The transverse-field Ising model on a 15-site fragment of the square lattice, at Γ = 3

With Pauli matrices on 15 sites, H = C − Γ Σ Xᵢ and C = Σ J ZᵢZⱼ over 20 bonds:
J = 2 on 4–5, 5–6, 7–12, 8–9, 9–10, 11–15, 12–13, 14–15
J = 1 on 1–2, 2–3, 7–8, 8–13, 10–11, 10–14
J = −1 on 1–4, 2–5, 3–6, 4–8, 5–9, 6–10
Bound the lowest energy E₀.

Bounds are rounded outwards (lower ones down, upper ones up), and the values g(b) are rounded down before they are summed. Errors come from the printed bounds.

C is least, −28, in 2 configurations, such as {2,5,7,9,11,13,14} down. So −28 − 15×3 = −73 ≤ E₀ ≤ −45, the energy with every X = 1. Give each site half of its bonds' energy, of size at most ½Σ|J|. Xᵢ anticommutes with that, so E₀ ≥ −2×√(3² + 1²) − 5×√(3² + 1.5²) − 4×√(3² + 2²) − 3×√(3² + 2.5²) − √(3² + 3²) ≥ −53.476.

No off-diagonal element is positive, so E₀ ≥ min Hψ/ψ over configurations, for any ψ > 0 (Barta). Take ψ = r^(C/2) with r = 0.8562. If flipping site i raises C by 2bᵢ, then Hψ/ψ = Σ g(bᵢ) with g(b) = −b/2 − 3×0.8562ᵇ, which is at least −4.182 at b = 6, −3.881 at 5, −3.613 at 4, −3.383 at 3, −3.2 at 2, −3.069 at 1, −3 at 0, −3.004 at −1, −3.093 at −2, −3.28 at −3, −3.583 at −4, −4.02 at −5, −4.616 at −6. The worst configuration at 8 of the 27 values of C:
C | configurations | down spins of the worst | Hψ/ψ
−28 | 2 | {2,5,7,9,11,13,14} | g(6) + 3g(5) + 4g(4) + 5g(3) + 2g(2) ≥ −53.592
−24 | 8 | {1,2,5,7,9,11,13,14} | g(6) + 3g(5) + 3g(4) + 4g(3) + 2g(2) + g(1) + g(−2) ≥ −52.758
−22 | 30 | {5,7,9,11,13,14} | 3g(5) + 5g(4) + 4g(3) + 2g(0) + g(−3) ≥ −52.52
−8 | 1752 | {1,2,3,7,9,11,13,14} | 2g(5) + 2g(4) + 5g(3) + 4g(−2) + g(−3) + g(−6) ≥ −52.171
0 | 3896 | {1,3,4,6,12} | g(6) + g(4) + g(3) + 4g(2) + 2g(1) + 3g(−3) + g(−4) + 2g(−5) ≥ −51.579
10 | 1326 | {4,5,6,8,12} | g(5) + g(4) + 2g(3) + g(−1) + 3g(−2) + 3g(−3) + 2g(−4) + g(−5) + g(−6) ≥ −52.185
20 | 28 | {4,5,6,12} | g(4) + 2g(1) + 2g(−2) + 3g(−3) + 3g(−4) + 3g(−5) + g(−6) ≥ −53.202
28 | 2 | {4,5,6} | 2g(−2) + 5g(−3) + 4g(−4) + 3g(−5) + g(−6) ≥ −53.594
The other 19 values of C give at least −52.935, so Barta's bound is E₀ ≥ −53.594.

The eigenvector certifies −49.08450 ≤ E₀ ≤ −49.08449. It has mean X ≈ 0.89, and weight ≈ 0.013 on the 2 minima of C. Optimized Barta and Rayleigh bounds, with sizes counted after symmetry, and errors from that upper end relative to the 4.08449 that it gains below −45:
  log ψ ∝ C (1 parameter): −53.586 (110%) and −48.880 (5.0%)
  a weight per bond (9 parameters, 0.2 s): −53.277 (103%) and −48.895 (4.6%)
  + ZᵢZⱼ at distance 2 (22 parameters, 0.8 s): −50.235 (28%) and −49.057 (0.67%)
  + all ZᵢZⱼ (44 parameters, 1 s): −49.653 (14%) and −49.0788 (0.14%)
  + any function of each bᵢ (53 parameters, 3 s): −49.404 (7.8%) and −49.0816 (0.071%)
Minimizing ⟨H⟩ subject only to ⟨O†O⟩ ≥ 0 needs no enumeration. It gives −49.447 (8.9%; 140 moments) with O spanned by 1 and single Paulis, −49.447 (8.9%; 278 moments) with bond ZZ too and −49.113 (0.70%; 1633 moments, 3 s) with all bond strings.

The two simple lower bounds at other fields, each retuned:
Γ | anticommutation ≥ | r | Barta ≥ | E₀ ≤
0.25 | −28.28 | 0.53 | −28.45 | −28.13
1 | −32.03 | 0.704 | −32.36 | −30.23
10 | −152.82 | 0.9516 | −152.84 | −151.10